Cutting a C₂₂H₁₂ dianion with two pentagons and four hexagons into fragments: lower bounds in the Hubbard model

The neutral parent is C₂₂H₁₂, with the SMILES C1=CC2=C3C=CC=C4C5=CC=CC5=C5C=CC=C(C2=C1)C5=C34. Its 22 carbons, numbered in that order, have one π orbital each, and the 27 bonds are 1–2–…–20, 21–22, 1–20, 3–19, 4–22, 8–22, 9–13, 14–21 and 18–21. The Hamiltonian is H = −t Σ hᵢⱼ + U Σ nᵢ↑nᵢ↓, where hᵢⱼ = Σσ (c†ᵢσ cⱼσ + h.c.) hops along a bond. Here t = 1 and U = 12, so energies are in units of t.

We bound E₀, the lowest energy of this finite lattice model with 24 π electrons, using interacting pieces of at most six atoms.

Bounds are rounded outwards (lower ones down, upper ones up). Gaps and percentages come from the printed numbers.

From above, the best determinant found, with Sᶻ = 1, gives 17.317 and a matrix-product state of bond dimension 300 gives E₀ ≤ 14.035, with a hopping energy of −14.8. For a lower bound, put xᵢ = nᵢ − 1 and qᵢ = xᵢ²/2. Since Σxᵢ = 2, the on-site terms equal 12Σqᵢ + 12, and any multiple μ(Σxᵢ − 2) can be subtracted. If H is cut into pieces, E₀ is at least the sum of their lowest eigenvalues, each taken over all electron numbers N and spins S (Anderson's bound).

Start with the stars (an atom and its neighbours). Each term is shared equally among those of the 22 pieces that contain it. Here μ = 4.2, which leaves a constant of 20.4. Like pieces share a row.

piece | how many | N, S | energy ≥
−0.5(h₁₂ + h₂₃) + 4(q₁ + q₂) + 3q₃ − 1.4(x₁ + x₂) − 1.05x₃ | 8 | 3, 1/2 | −0.380
−0.5(h₁₂ + h₁,₂₀) + 4(q₁ + q₂ + q₂₀) − 1.4(x₁ + x₂ + x₂₀) | 4 | 3, 1/2 | −0.354
−0.5(h₂₃ + h₃₄ + h₃,₁₉) + 4q₂ + 3(q₃ + q₄ + q₁₉) − 1.4x₂ − 1.05(x₃ + x₄ + x₁₉) | 8 | 5, 1/2 | −0.625
−0.5(h₄,₂₂ + h₈,₂₂ + h₂₁,₂₂) + 3(q₄ + q₈ + q₂₁ + q₂₂) − 1.05(x₄ + x₈ + x₂₁ + x₂₂) | 2 | 5, 1/2 | −0.649

So E₀ ≥ 20.4 − 8×0.380 − 4×0.354 − 8×0.625 − 2×0.649 = 9.646. The pieces' ground states disagree: ⟨h₂₃⟩ is 0.59 in {2, 3, 4, 19} but 0.80 in {1, 2, 3} (the symmetry-averaged trial state has 0.64), and ⟨q₃⟩ is 0.028 in {1, 2, 3} but 0.209 in {2, 3, 4, 19} (the trial state has 0.104). Moving a little of a term to the piece where it contributes the higher energy raises the sum.

The next table tunes the shares, then adds a free-electron piece that spans the whole graph (its minimum is −Σ|one-electron levels|), and then lets overlapping pieces trade terms Sᵢ·Sⱼ, xᵢxⱼ and longer hops that cancel in the sum. Each entry has its own tuned μ.

pieces | how many | atoms in each | equal | tuned | free piece | trades | gap/hopping energy | seconds
bonds | 27 | 2 | 2.73 | 2.89 | 3.68 | 3.68 | 70% | 1.6
stars | 22 | 3–4 | 9.75 | 11.20 | 11.20 | 11.24 | 19% | 4.0
connected triples | 42 | 3 | 8.36 | 9.23 | 9.23 | 9.29 | 32% | 5.5
pentagons and hexagons | 6 | 5–6 | 11.51 | 11.75 | 11.75 | 11.75 | 15% | 11
connected sets of four | 78 | 4 | 8.77 | 11.58 | 11.58 | 11.80 | 15% | 34
bonds with all their neighbours | 27 | 4–6 | 10.34 | 12.12 | 12.12 | 12.39 | 11% | 44

For the bonds with all their neighbours, the three steps remove 48%, 0% and 7% of the equal shares' gap. The connected sets of four end above the pentagons and hexagons, although the latter have up to six atoms.

Here is a whole certificate on the bonds with all their neighbours, with the shares from the column “tuned” rounded. Here μ = 4.15, which leaves a constant of 20.3. Eight pieces are left with no terms. Copies are images under the symmetries of H. A piece's slack is its mean in the symmetry-averaged trial state less its bound.

piece | copies | N, S | energy ≥ | slack
−0.6h₁₂ − 0.4h₁,₂₀ − 0.35h₂₃ + 6q₁ + 5.7q₂ + 1.45q₃ + 2.3q₂₀ − 2.075x₁ − 1.85x₂ − 0.6x₃ − 0.95x₂₀ | 4 | 4, 0 | −0.419 | 0.062
−0.4h₂₃ − 0.65h₃₄ − 0.3h₃,₁₉ − 0.45h₄₅ − 0.35h₄,₂₂ + 2.45q₂ + 5.55q₃ + 5.75q₄ + 2.7q₅ + 1.1q₁₉ + 1.3q₂₂ − 0.85x₂ − 1.85x₃ − 1.9x₄ − 0.9x₅ − 0.4x₁₉ − 0.45x₂₂ | 4 | 7, 1/2 | −0.639 | 0.170
−0.25(h₂₃ + h₁₉,₂₀) − 0.2(h₃₄ + h₁₈,₁₉) − 0.4h₃,₁₉ + 1.55(q₂ + q₂₀) + 3.35(q₃ + q₁₉) + 0.65(q₄ + q₁₈) − 0.5(x₂ + x₂₀) − 1.1(x₃ + x₁₉) − 0.25(x₄ + x₁₈) | 2 | 7, 1/2 | −0.403 | 0.109
−0.15h₃₄ − 0.25h₄₅ − 0.4h₄,₂₂ − 0.2(h₈,₂₂ + h₂₁,₂₂) + 0.55q₃ + 3.25(q₄ + q₂₂) + 1.35q₅ + 0.7q₈ + 0.8q₂₁ − 0.2(x₃ + x₈) − 1.1(x₄ + x₂₂) − 0.45x₅ − 0.25x₂₁ | 4 | 6, 0 | −0.378 | 0.117
−0.3h₄₅ − 0.6h₅₆ − 0.4h₆₇ + 1.4q₄ + 5.55q₅ + 6q₆ + 2.4q₇ − 0.6x₄ − 1.85x₅ − 2.075x₆ − 0.95x₇ | 4 | 4, 0 | −0.390 | 0.082
−0.05(h₄,₂₂ + h₈,₂₂ + h₁₄,₂₁ + h₁₈,₂₁) − 0.2h₂₁,₂₂ + 0.25(q₄ + q₈ + q₁₄ + q₁₈) + 1.3(q₂₁ + q₂₂) − 0.1(x₄ + x₈ + x₁₄ + x₁₈) − 0.55(x₂₁ + x₂₂) | 1 | 7, 3/2 | −0.187 | 0.092

So E₀ ≥ 20.3 − 4×0.419 − 4×0.639 − 2×0.403 − 4×0.378 − 4×0.390 − 0.187 = 12.003. The slacks of all copies add up to 2.034, which is this certificate's gap up to rounding, and 33% of that lies in the piece on {2, 3, 4, 5, 19, 22} and its images. The best entry in the table of all the cuts gives 12.39 ≤ E₀ ≤ 14.035.